Counting the levels of He⁺ beside an antiproton under −0.08 at R = 15

An electron in ℝ³ has H = −½Δ − 2/r_A + 1/r_B in atomic units, with A and B fixed 15 apart. How many states, not counting spin, lie below E = −0.08?

Intervals for energies are rounded outwards (lower ends down, upper ends up). The percentage comes from the printed numbers.

The united atom, of charge 1, has n < 5/2 there, or 1 + 4 = 5 states. Separate atoms, each shifted by the other charge over R, have 1 + 4 + 9 = 14 on A under −11/75. The classical phase space holds 18.1. None of this is a proof.

With ξ = (r_A+r_B)/15, η = (r_B−r_A)/15 and axial angular momentum ±m, 2r_Ar_B(H + 0.08) splits into
X = −∂(ξ²−1)∂ + m²/(ξ²−1) + 9(ξ²−1) − 15ξ and Y = −∂(1−η²)∂ + m²/(1−η²) + 9(1−η²) − 45η.
Its positive prefactor keeps the number of negative directions, so each pair of eigenvalues with αᵢ + βⱼ < 0 is one level under −0.08, whose united-atom name has l = j+m and n = i+l+1. On Laguerre and Legendre series X and Y are diagonal plus squares. Dropping all squares gives αᵢ ≥ 6(2i+m+1) − m²/4 − 18.75 and βⱼ ≥ l(l+1) − 45. Keeping the squares among the first N and L coefficients raises these floors, and setting the other coefficients to zero gives ceilings. That brackets the number of levels at each m:
N | L | m=0 | m=1 | m=2 | m≥3 | states | time
0 | 0 | 0–29 | 0–19 | 0–13 | 0–10 | 0–113 | 1 ms
2 | 3 | 2–20 | 2–11 | 1–6 | 0–1 | 8–56 | 5 ms
3 | 5 | 5–13 | 3–6 | 1–3 | 0 | 13–31 | 5 ms
4 | 7 | 6–7 | 3–4 | 1 | 0 | 14–17 | 6 ms
5 | 9 | 7 | 4 | 1 | 0 | 17 | 7 ms

Here are the eigenvalues, each certified to a unit in its last place, and the last β with which each α has a negative sum. All of them grow with m, so the first empty m ends the list.
m = 0: α = −10.7, 0.6, 15.4, 32.9, 52.7, …; β = −34.4, −13.9, 4.5, 20.6, …. −10.7 pairs up to 4.5 (1sσ to 3dσ); 0.6 pairs up to −13.9 (2sσ, 3pσ); 15.4 pairs up to −34.4 (3sσ); 32.9 pairs up to −34.4 (4sσ).
m = 1: α = −6.11, 7.20, 23.45, 42.15, …; β = −23.48, −3.95, 13.42, …. −6.11 pairs up to −3.95 (2pπ, 3dπ); 7.20 pairs up to −23.48 (3pπ); 23.45 pairs up to −23.48 (4pπ).
m = 2: α = −1.4, 13.7, …; β = −12.1, 6.6, …. −1.4 pairs up to −12.1 (3dδ).
m = 3: α = 3.5, …; β = −0.1, …. No sum is negative.
That makes exactly 7 + 2×(4 + 1) = 17 states.

Compared with the united atom, 3pπ, 3pσ, 3dσ, 3dδ, 3sσ, 3dπ, 4sσ and 4pπ have sunk below −0.08. The last level in is 4pπ, in [−0.080075, −0.080074], and the first out is 4pσ, in [−0.075084, −0.075083]. Phase space was 6.5% too high.

At R = 7.5, X's last terms become 2.25(ξ²−1) − 7.5ξ, and Y's 2.25(1−η²) − 22.5η.
m = 0: α = −6.4, −0.7, 7.9, 18.7, …; β = −15.7, −2.6, 8.7, …. −6.4 pairs up to −2.6 (1sσ, 2pσ); −0.7 pairs up to −2.6 (2sσ, 3pσ); 7.9 pairs up to −15.7 (3sσ).
m = 1: α = −4.7, 2.9, 12.7, …; β = −8.5, 3.8, 14.4, …. −4.7 pairs up to 3.8 (2pπ, 3dπ); 2.9 pairs up to −8.5 (3pπ).
m = 2: α = −2.8, 6.3, …; β = −0.7, 11.1, …. −2.8 pairs up to −0.7 (3dδ).
m = 3: α = −0.7, …; β = 7.9, …. No sum is negative.
That makes exactly 5 + 2×(3 + 1) = 13 states. From R = 15, the list loses 3dσ, 4pπ and 4sσ.

At R = 30, X's last terms become 36(ξ²−1) − 30ξ, and Y's 36(1−η²) − 90η.
m = 0: α = −19.6, 3.6, 30.5, 60.5, 93.3, …; β = −72.7, −39.2, −8.2, 19.9, …. −19.6 pairs up to −8.2 (1sσ to 3dσ); 3.6 pairs up to −8.2 (2sσ to 4dσ); 30.5 pairs up to −39.2 (3sσ, 4pσ); 60.5 pairs up to −72.7 (4sσ).
m = 1: α = −9.1, 16.1, 44.7, 76.2, …; β = −55.2, −22.9, 6.8, 33.4, …. −9.1 pairs up to 6.8 (2pπ to 4fπ); 16.1 pairs up to −22.9 (3pπ, 4dπ); 44.7 pairs up to −55.2 (4pπ).
m = 2: α = 1.6, 28.6, 58.8, …; β = −37.3, −6.2, 22.1, …. 1.6 pairs up to −6.2 (3dδ, 4fδ); 28.6 pairs up to −37.3 (4dδ).
m = 3: α = 12.3, 41.1, …; β = −19.1, 10.8, …. 12.3 pairs up to −19.1 (4fφ).
m = 4: α = 23.1, …; β = −0.4, …. No sum is negative.
That makes exactly 9 + 2×(6 + 3 + 1) = 29 states. From R = 15, the list gains 4fφ, 4fδ, 4fπ, 4dδ, 4dπ, 4dσ and 4pσ.